Closed walks for free fermions on a graph of six sites and nine bonds

Each site has one fermion mode, and the number of particles is free. Enclose the lowest eigenvalue E₀ of
  (a) H = (−c₁†c₂ + c₁†c₃ − c₂†c₃ − 2c₂†c₄ − 2c₃†c₄ + c₃†c₅ − c₃†c₆ − 2c₄†c₆ − c₅†c₆ + h.c.) + 2c₂†c₂ + 2c₆†c₆
  (b) H = (−3c₁†c₂ − c₁†c₃ − c₂†c₃ − 2c₂†c₄ − 2c₃†c₄ − c₃†c₅ − c₃†c₆ − 2c₄†c₆ − 3c₅†c₆ + h.c.)
  (c) H = (−2c₁†c₂ + c₁†c₃ − c₂†c₃ + c₂†c₄ − 2c₃†c₄ + c₃†c₅ − c₃†c₆ + c₄†c₆ − 2c₅†c₆ + h.c.)

Bounds, including intermediate ones, are rounded outwards (lower ones down, upper ones up). Percentages come from the rounded numbers as printed.

(a) Let T be the one-particle matrix. Filling its negative levels gives E₀ = (tr T − S)/2, with S = tr |T|. S is bounded through the traces of powers of T, which are sums over closed walks. Here tr T = 4. Applied to each site's unit vector, T, T² and T³ give
  site 1 (and 5, in another order): (0, −1, 1, 0, 0, 0), (2, −3, 1, 0, 1, −1), (4, −9, 7, 6, 2, −4)
  site 2 (and 6): (−1, 2, −1, −2, 0, 0), (−3, 10, 1, −2, −1, 5), (−9, 26, −15, −32, −4, 14)
  site 3: (1, −1, 0, −2, 1, −1), (1, 1, 8, 4, 1, 1), (7, −15, −8, −20, 7, −15)
  site 4: (0, −2, −2, 0, 0, −2), (0, −2, 4, 12, 0, −2), (6, −32, −20, 0, 6, −32)
Their squared norms add up to tr T² = 2·2 + 2·10 + 8 + 12 = 44, tr T⁴ = 2·16 + 2·140 + 84 + 168 = 564 and tr T⁶ = 2·202 + 2·2218 + 1012 + 2520 = 8372. By Hölder's inequality, √((tr T²)³/tr T⁴) ≤ S ≤ √(n tr T²) for n sites. That is √(44³/564) ≤ S ≤ √(6·44), or 12.2896 ≤ S ≤ 16.2481.

By the rows' sums of absolute values, every level has a size x between 0 and 6. Sum over the levels a polynomial that is nonnegative there, and whose only odd power is x:
  (2x − 5)²(6 − x)(x + 11) = −4x⁴ + 339x² − 1445x + 1650, so S ≤ (−4·564 + 339·44 + 1650·6)/1445 = 4512/289 ≤ 15.6125
  (x² − 5x + 5)²(x² + 10x + 30) = x⁶ − 35x⁴ + 575x² − 1250x + 750, so S ≤ (8372 − 35·564 + 575·44 + 750·6)/1250 = 14.7456
Finally, E₀ = (4 − S)/2.

Hence −5.3728 ≤ E₀ ≤ −4.1448, a gap of 20% of the upper bound's depth below the spectrum's mean (at 2). Numerically (uncertified) E₀ ≈ −5.0483, so the upper bound has 74% of the slack.

(b) Here tr T = 0. Applied to each site's unit vector, T, T² and T³ give
  site 1 (and 5): (0, −3, −1, 0, 0, 0), (10, 1, 3, 8, 1, 1), (−6, −49, −29, −10, −6, −22)
  site 2 (and 6): (−3, 0, −1, −2, 0, 0), (1, 14, 7, 2, 1, 5), (−49, −14, −25, −52, −22, −14)
  site 3: (−1, −1, 0, −2, −1, −1), (3, 7, 8, 4, 3, 7), (−29, −25, −28, −44, −29, −25)
  site 4: (0, −2, −2, 0, 0, −2), (8, 2, 4, 12, 8, 2), (−10, −52, −44, −16, −10, −52)
So tr T² = 2·10 + 2·14 + 8 + 12 = 68, tr T⁴ = 2·176 + 2·276 + 196 + 296 = 1396 and tr T⁶ = 2·3898 + 2·6606 + 5652 + 7800 = 34460. By Hölder's inequality, √(68³/1396) ≤ S ≤ √(6·68), or 15.0079 ≤ S ≤ 20.1991.

Now x ≤ 6:
  (2x − 5)²(6 − x)(x + 11) = −4x⁴ + 339x² − 1445x + 1650, so S ≤ (−4·1396 + 339·68 + 1650·6)/1445 ≤ 18.9398
  (x² − 7x + 10)²(x² + 14x + 59) = x⁶ − 68x⁴ + 2211x² − 6860x + 5900, so S ≤ (34460 − 68·1396 + 2211·68 + 5900·6)/6860 = 6264/343 ≤ 18.2624
  x(x − 4)²(6 − x)(7x² + 98x + 400) = −7x⁶ + 524x⁴ − 16192x² + 38400x, so S ≥ (7·34460 − 524·1396 + 16192·68)/38400 ≥ 15.9055
Finally, E₀ = −S/2.

Hence −9.1312 ≤ E₀ ≤ −7.9527, a gap of 15% of the upper bound's depth below the spectrum's mean (at 0). Numerically E₀ ≈ −8.6036, so the upper bound has 55% of the slack.

(c) Here tr T = 0. Applied to each site's unit vector, T, T² and T³ give
  site 1 (and 5): (0, −2, 1, 0, 0, 0), (5, −1, 2, −4, 1, −1), (4, −16, 16, −6, 4, −8)
  site 2 (and 6): (−2, 0, −1, 1, 0, 0), (−1, 6, −4, 2, −1, 2), (−16, 8, −14, 16, −8, 8)
  site 3: (1, −1, 0, −2, 1, −1), (2, −4, 8, −2, 2, −4), (16, −14, 16, −24, 16, −14)
  site 4: (0, 1, −2, 0, 0, 1), (−4, 2, −2, 6, −4, 2), (−6, 16, −24, 8, −6, 16)
So tr T² = 2·5 + 2·6 + 8 + 6 = 36, tr T⁴ = 2·48 + 2·62 + 108 + 80 = 408 and tr T⁶ = 2·644 + 2·900 + 1736 + 1224 = 6048. By Hölder's inequality, √(36³/408) ≤ S ≤ √(6·36), or 10.6935 ≤ S ≤ 14.6970.

Now x ≤ 6:
  (x − 2)²(6 − x)(x + 10) = −x⁴ + 72x² − 256x + 240, so S ≤ (−408 + 72·36 + 240·6)/256 = 453/32 ≤ 14.1563
  (x² − 6x + 8)²(x² + 12x + 44) = x⁶ − 48x⁴ + 1200x² − 3456x + 2816, so S ≤ (6048 − 48·408 + 1200·36 + 2816·6)/3456 = 485/36 ≤ 13.4723
  x(x − 3)²(6 − x)(2x² + 24x + 81) = −2x⁶ + 117x⁴ − 2349x² + 4374x, so S ≥ (2·6048 − 117·408 + 2349·36)/4374 = 302/27 ≥ 11.1851
Finally, E₀ = −S/2.

Hence −6.7362 ≤ E₀ ≤ −5.5925, a gap of 20% of the upper bound's depth below the spectrum's mean (at 0). Numerically E₀ ≈ −6.4049, so the upper bound has 71% of the slack.